Classical Heisenberg spins on the Shastry–Sutherland lattice, with J₁, J₂, J₃ and J₅

The infinite Shastry–Sutherland lattice has sites (1,−2), (−2,−1), (2,1), (−1,2), repeated with periods (6,0) and (0,6), with metric R² = x² + y². Each site has a classical unit vector S in three dimensions, and H = Σ J Sᵢ·Sⱼ, counting each pair once, with couplings labelled by symmetry class.

class | R² | example | pairs per site
1 | 8 | (4,−1) to (2,1) | 1/2
2 | 10 | (2,1) to (−1,2) | 2
3 | 20 | (−2,−1) to (2,1) | 1
5 | 34 | (1,−2) to (−4,1) | 2

Bound the ground-state energy per site, E₀, for (J₁, J₂, J₃, J₅) = (−10, 8, 3, 2), (−4, −2, 1, 1), (5, 3, −3, −3) and (−8, 3, 1, −1).

Decimal bounds are rounded outwards (lower ones down, upper ones up). Gaps come from the printed bounds.

The Luttinger–Tisza method relaxes |S| = 1 on every site to ⟨|S|²⟩ = 1 on average. The energy is then a quadratic form in Fourier modes, so E₀ ≥ min λ(k), where λ is the lowest eigenvalue of Λ = ½ Σ J e^(ik·r), summed over the separations r from one sublattice to another. Here k·r = ux + vy, and the sublattices are those of (2,1), (1,−2), (−1,2) and (−2,−1). The nonzero upper entries are
Λ₁₂ = Λ₃₄ = (1/2)J₂(e^(i(−u+3v)) + e^(i(−u−3v))) + (1/2)J₅(e^(i(5u+3v)) + e^(i(5u−3v)))
Λ₁₃ = Λ₂₄ = (1/2)J₂(e^(i(3u+v)) + e^(i(−3u+v))) + (1/2)J₅(e^(i(3u−5v)) + e^(i(−3u−5v)))
Λ₁₄ = (1/2)J₁ e^(i(2u−2v)) + (1/2)J₃(e^(i(2u+4v)) + e^(i(−4u−2v)))
Λ₂₃ = (1/2)J₁ e^(i(−2u−2v)) + (1/2)J₃(e^(i(4u−2v)) + e^(i(−2u+4v)))

Symmetric points of the zone, with some exact eigenvalues, are:
k₁ = (0°, 0°): (J₁ − 4J₂ + 2J₃ − 4J₅)/2, (−J₁ − 2J₃)/2 (×2), (J₁ + 4J₂ + 2J₃ + 4J₅)/2
k₂ = (30°, 0°)
k₃ = (30°, 30°): (J₁ − 2J₃)/2 (×2), (2J₃ − J₁)/2 (×2)

For (−10, 8, 3, 2), in terms of each class's mean C = ⟨Sᵢ·Sⱼ⟩, the energy per site is E = −5C₁ + 16C₂ + 3C₃ + 4C₅ ≥ −28. A squared sum of the spins a, b, c, … of a cluster is never negative, and averaging it over the cluster's symmetry images constrains these means. Brackets give the classes of its pairs. Elaborate squares can do better than simple ones, but are listed only where they match the best bound from λ.
On the triangle a (−2,−1), b (2,1), c (1,4) [bc in class 2; ab in 3; ac in 5], ⟨|a + b + 2c|²⟩ = 6 + 4C₂ + 2C₃ + 4C₅, so L₁ = 3 + 2C₂ + C₃ + 2C₅ ≥ 0.
On the triangle a (4,−1), b (2,1), c (−1,2) [ab in 1; bc in 2; ac in 5], ⟨|2b + c − a|²⟩ = 6 − 4C₁ + 4C₂ − 2C₅, so L₂ = 3 − 2C₁ + 2C₂ − C₅ ≥ 0. So E + 22 = 3L₁ + 2L₂ + (1 − C₁) + 6(1 + C₂) ≥ 0.
In floating point, λ = −22, −7.8102, −8 at the symmetric points. The least found is −22, at k₁.
Collinear spins at azimuth k·r + φ on the site at r (one φ for each sublattice), with k = (0°, 0°), φ = (0°, 180°, 180°, 0°), all at polar angle 90° (as whenever none is given), have C = (1, −1, 1, −1) and E = −22. So E₀ = −22. Relative to the size of the upper bound, the gaps were 27% (bonds) and 0 (squares). The lower bound used only ⟨|S|²⟩ = 1, so it holds for every mode. The uniform mode has eigenvalue 18, so at magnetization M, E ≥ −22 + 40M², and a field h ≥ 80, which adds −hM, saturates the spins.

For (−4, −2, 1, 1), E = −2C₁ − 4C₂ + C₃ + 2C₅ ≥ −9.
On the square a (1,−2), b (−2,−1), c (2,1), d (−1,2) [ab, ac, bd, cd in 2; ad, bc in 3], ⟨|b + c − a − d|²⟩ = 4 − 8C₂ + 4C₃, so L₃ = 1 − 2C₂ + C₃ ≥ 0.
On the sites of L₂, L₄ = ⟨|a − b + c|²⟩ = 3 − 2C₁ − 2C₂ + 2C₅ ≥ 0. So E + 4 = L₃ + L₄ ≥ 0.
Here λ = −3, −3.6056, −3 at the symmetric points. The least found is −3.7329, at k = (16.3°, 16.3°). A grid of N steps along each reciprocal period misses at most B(2π/N)²/8, where B sums bounds on Λ's second derivatives in those phases. With B = 4, the grids N = 8, 64, 8192 (refined only where needed, in interval arithmetic) have the least λ = −3.7198, −3.73267, −3.7329, and so prove E₀ ≥ −4.03, −3.7375, −3.7330, in 0.2 s. The eigenvector there would need |S|² = (1.56, 0.44, 0.44, 1.56) on the sublattices.
Coplanar spins with k = (0°, −25°), φ = (0°, 0°, 0.4°, 0.4°) have C = (0.63742, 0.58403, 0.23533, −0.16023) and E ≤ −3.6960. Noncoplanar spins, optimized in the 32-site cell with periods (12,−12), (6,18) (directions not listed), have C = (0.64644, 0.56343, 0.18568, −0.17020) and E ≤ −3.7013. So −3.7330 ≤ E₀ ≤ −3.7013. The gaps were 143% (bonds), 8.1% (squares) and 0.86% (Luttinger–Tisza).

For (5, 3, −3, −3), E = (5/2)C₁ + 6C₂ − 3C₃ − 6C₅ ≥ −35/2.
On (2,1), (−1,2), (1,4) [bc in 1; ab, ac in 2], L₅ = ⟨|a + b + c|²⟩ = 3 + 2C₁ + 4C₂ ≥ 0.
On the sites of L₁, L₆ = ⟨|b + c − a|²⟩ = 3 + 2C₂ − 2C₃ − 2C₅ ≥ 0.
On (4,−1), (−1,2), (1,4) [bc in 1; ab, ac in 5], L₇ = ⟨|b + c − a|²⟩ = 3 + 2C₁ − 4C₅ ≥ 0.
On a (4,−1), b (2,1), c (−1,2), d (1,4) [ab, cd in 1; bc, bd in 2; ac, ad in 5], ⟨|b + c + d − a|²⟩ = 4 + 4C₂ − 4C₅, so L₈ = 1 + C₂ − C₅ ≥ 0. So E + 35/4 = (5/8)L₅ + (3/2)L₆ + (5/8)L₇ + (1/2)L₈ ≥ 0.
Here λ = −1/2, −13/2, −11/2 at the symmetric points. The least found is −7.2672, at k = (17°, 17°). With B = 86/9, the grids N = 8, 64, 8192 have the least λ = −7.1589, −7.2668, −7.2672, and so prove E₀ ≥ −7.90, −7.279, −7.2673. The eigenvector there would need |S|² = (0.46, 1.54, 1.54, 0.46) on the sublattices.
Coplanar spins with k = (0°, 24°), φ = (0°, 180°, 119.5°, −60.5°) have C = (−0.31730, −0.55644, 0.24841, 0.34547) and E ≤ −6.9499. Noncoplanar spins, optimized in the 32-site cell with periods (12,−12), (6,18) (directions not listed), have C = (−0.35353, −0.53375, 0.31205, 0.33298) and E ≤ −7.0203. So −7.2673 ≤ E₀ ≤ −7.0203. The gaps were 149% (bonds), 25% (squares) and 3.5% (Luttinger–Tisza).

For (−8, 3, 1, −1), E = −4C₁ + 6C₂ + C₃ − 2C₅ ≥ −13.
On the sites of L₃, ⟨|a + b + c + d|²⟩ = 4 + 8C₂ + 4C₃, so L₉ = 1 + 2C₂ + C₃ ≥ 0. So E + 7 = 2L₂ + L₉ ≥ 0.
Here λ = −7, −5.6569, −5 at the symmetric points. The least found is −7, at k₁.
Collinear spins with k = (0°, 0°), φ = (0°, 180°, 180°, 0°) have C = (1, −1, 1, −1) and E = −7. So E₀ = −7. The gaps were 86% (bonds) and 0 (squares).